15 pairs in 30 uncorrelated levels, with repulsive pairing

A grain has 30 twofold levels at ε₁, …, ε₃₀ = 0, 0, 0.4, 5.1, 6.2, 6.3, 7.4, 8.7, 9.4, 9.5, 12, 12.6, 13.6, 13.9, 14.4, 15.3, 15.7, 17.9, 19.4, 21.3, 21.8, 22.9, 23.9, 24, 24.4, 25.2, 26.6, 27.7, 27.9, 29. With b_i† creating a pair in level i and n_i = b_i†b_i = 0 or 1, H = Σ 2ε_i n_i − Σ G_ij b_i†b_j, where G_ij = −3 for all i and j. Bound the lowest energy E of 30 electrons that are all paired (1.6×10⁸ states).

After allowing for any numerical error, bounds are rounded outwards (lower ones down, upper ones up). Gaps come from the printed numbers.

The best single filling of 15 levels gives E ≤ 239 + 45 = 284. Second-order perturbation theory lowers that by 3²/1.8 + 3²/2.6 + 3²/2.8 + 3²/3.4 + … (225 terms) ≈ 99.543, to 184.457, which the bounds below show to be under E. ⟨H⟩ is linear in the positive matrix P_ij = ⟨b_i†b_j⟩ of trace 15, and a single pair's energies are ≥ −0.01, 0.46, 2.35, 10.60, …, so E ≥ 15·(−0.01) = −0.15. Yang's cap of 15·16/30 = 8 on P's eigenvalues gives E ≥ 8·(−0.01) + 7·0.46 ≥ 3.14.

Projected BCS gives E ≤ 264.563, a gain of 19.437 on the single filling, and gaps are shares of that. Minimizing ⟨H⟩ under more and more conditions that every state obeys (⪰ 0 marks a Gram matrix) gives lower bounds:
(1) P ⪰ 0, ⟨n_i⟩ ≤ 1 and Σ⟨n_i⟩ = 15 (465 moments, 0.3 s): E ≥ 238.999, gap 132%. This optimum has |P(1,2)| = 0.12, above √((1 − ⟨n₁⟩)(1 − ⟨n₂⟩)) = √((1 − 1.00)(1 − 1.00)), which (2) forbids.
(2) Holes, ⟨b_i b_j†⟩ ⪰ 0 (465 moments, 0.3 s): E ≥ 261.672, gap 15%.
(3) Positive density matrices for all 435 sets of two levels (900 moments, 2 s): E ≥ 261.672, no gain to these digits.
(4) ⟨n_i n_j⟩ ⪰ 0 and Σ_j ⟨n_i n_j⟩ = 15⟨n_i⟩ (900 moments, 2 s): E ≥ 261.672, no gain to these digits. This optimum violates (5), with the eigenvalue −0.0022 at k = 15.
(5) The 60 matrices ⟨m b_i†b_j + (1 − m) b_j b_i†⟩ ⪰ 0, with m = n_k or 1 − n_k and i, j ≠ k (900 moments, 6 s): E ≥ 261.672, no gain to these digits.
At (5), dropping (2) gives 261.116, (3) gives 261.672 and (4) gives 261.672.

Some of the moments at some of these optima (uncertified), beside the trial states':
optimum | (1) | (2) | (4) | projected BCS
⟨n₁⟩ | 1.00 | 0.99 | 0.99 | 0.99
⟨n₁₂⟩ | 1.00 | 0.97 | 0.97 | 0.98
⟨n₁₃⟩ | 1.00 | 0.96 | 0.96 | 0.98
⟨n₁₄⟩ | 1.00 | 0.95 | 0.95 | 0.98
⟨n₁₅⟩ | 1.00 | 0.93 | 0.93 | 0.98
⟨n₁₆⟩ | 0.00 | 0.08 | 0.08 | 0.02
⟨n₁₇⟩ | 0.00 | 0.06 | 0.06 | 0.02
⟨n₁₈⟩ | 0.00 | 0.04 | 0.04 | 0.02
⟨n₁₉⟩ | 0.00 | 0.03 | 0.03 | 0.02
⟨n₃₀⟩ | 0.00 | 0.01 | 0.01 | 0.01
P(15,1) | −0.07 | 0.02 | 0.02 | 0.01
P(15,14) | −0.08 | 0.06 | 0.06 | 0.02
P(15,16) | 0.00 | −0.18 | −0.18 | −0.05
P(15,17) | 0.00 | −0.15 | −0.15 | −0.05
P(15,30) | 0.00 | −0.03 | −0.03 | −0.03
P's top eigenvalue | 1.12 | 1.65 | 1.65 | 1.38

So E is 261.672 to 264.563, with the lower bound from step (2), whose own certificate isn't printed. Other sectors are bounded by separate runs of step (5) and of the trial states. With levels 15 and 16 blocked by single electrons (energy 14.4 + 15.3) and 14 pairs in the rest, the total is 262.301 to 264.524. Breaking that pair changes the energy by −2.262 to 2.852, against 0.9 without interaction. With levels 14 and 16 blocked by single electrons (energy 13.9 + 15.3) and 14 pairs in the rest, the total is 262.749 to 265.003. Breaking that pair changes the energy by −1.814 to 3.331, against 1.4 without interaction.